A bound from hypervirial identities for a quadratic-plus-quartic potential in five dimensions

(a) A particle in five dimensions has H = −∇² + V with V = 9r⁴ + r² (ħ²/2m = 1). E₀ is its lowest energy with angular momentum ℓ = 2. Bound E₀ from below using only the relations between the moments of an eigenstate.
(b) As in (a), with ℓ = 3.

Bounds are rounded outwards (lower ones down, upper ones up). Gaps and percentages come from the rounded numbers as printed.

(a) Writing ψ = r²Yf(r), with Y a spherical harmonic, makes f a radial function in 9 dimensions, with ∇²f = f″ + 8f′/r and weight r⁸.

In an eigenstate the commutator of H with rⁿ⁺¹ d/dr averages to zero. Eliminating f′² by the equation of motion leaves E⟨rⁿ⟩ = ⟨rⁿV + rⁿ⁺¹V′/(2n + 2)⟩ − (n(n − 7)(n + 7)/(4(n + 1)))⟨rⁿ⁻²⟩. A combination of these reads E⟨w⟩ = ⟨wU⟩, and if its weight w(r) is positive then E ≥ inf U.

Here
  n = 2: E⟨r²⟩ = ⟨15r⁶ + 4r⁴/3 + 15/2⟩
The weight w = r² gives wU = 15r⁶ + 4r⁴/3 + 15/2, and
  r²(U − 89/5) = 15r⁶ + 4r⁴/3 − 89r²/5 + 15/2 = (r² − 3/5)²(15r² + 58/3) + 27/50 ≥ 0
so E₀ ≥ 89/5 = 17.8.

Upper bound. The mean energy of any trial state is at least E₀. The state f = e^(−ar²/2) has ⟨rⁿ⁺²⟩/⟨rⁿ⟩ = (n + 9)/(2a), and kinetic energy 9a/2. So ⟨H⟩ = 9a/2 + 891/(4a²) + 9/(2a), which has a minimum near a = 4.70, and a = 5 gives E₀ ≤ 45/2 + 891/100 + 9/10 = 3231/100 = 32.31.

So 17.80 ≤ E₀ ≤ 32.31, a gap of 45% of the height above the bottom of the well. Numerically (uncertified) E₀ ≈ 32.019. On the same scale the lower bound misses it by 44%, and the upper by 0.91%.

(b) Writing ψ = r³Yf(r), with Y a spherical harmonic, makes f a radial function in 11 dimensions, with ∇²f = f″ + 10f′/r and weight r¹⁰.

Eliminating f′² by the equation of motion leaves E⟨rⁿ⟩ = ⟨rⁿV + rⁿ⁺¹V′/(2n + 2)⟩ − (n(n − 9)(n + 9)/(4(n + 1)))⟨rⁿ⁻²⟩.

Here
  n = 2: E⟨r²⟩ = ⟨15r⁶ + 4r⁴/3 + 77/6⟩
The weight w = r² gives wU = 15r⁶ + 4r⁴/3 + 77/6, and
  r²(U − 132/5) = 15r⁶ + 4r⁴/3 − 132r²/5 + 77/6 = 15r²(r² − 2/3)² + (64/3)(r² − 31/40)² + 1/50 ≥ 0
so E₀ ≥ 132/5 = 26.4.

Upper bound. Take f = φ = r e^(−3r²), so that f′/φ = 1/r − 6r. Averaging over the normalized φ², ⟨rⁿ⁺²⟩/⟨rⁿ⟩ = (n + 13)/12, so ⟨1/r²⟩ = 12/11, ⟨r²⟩ = 13/12 and ⟨r⁴⟩ = 65/48. Then
  kinetic = ⟨36r² − 12 + 1/r²⟩ = 39 − 12 + 12/11 = 309/11
  potential = ⟨9r⁴ + r²⟩ = 195/16 + 13/12 = 637/48
and E₀ ≤ 309/11 + 637/48 = 21839/528 < 41.37.

So 26.40 ≤ E₀ ≤ 41.37, a gap of 36% of the height above the bottom of the well. Numerically (uncertified) E₀ ≈ 41.277. On the same scale the lower bound misses it by 36%, and the upper by 0.23%.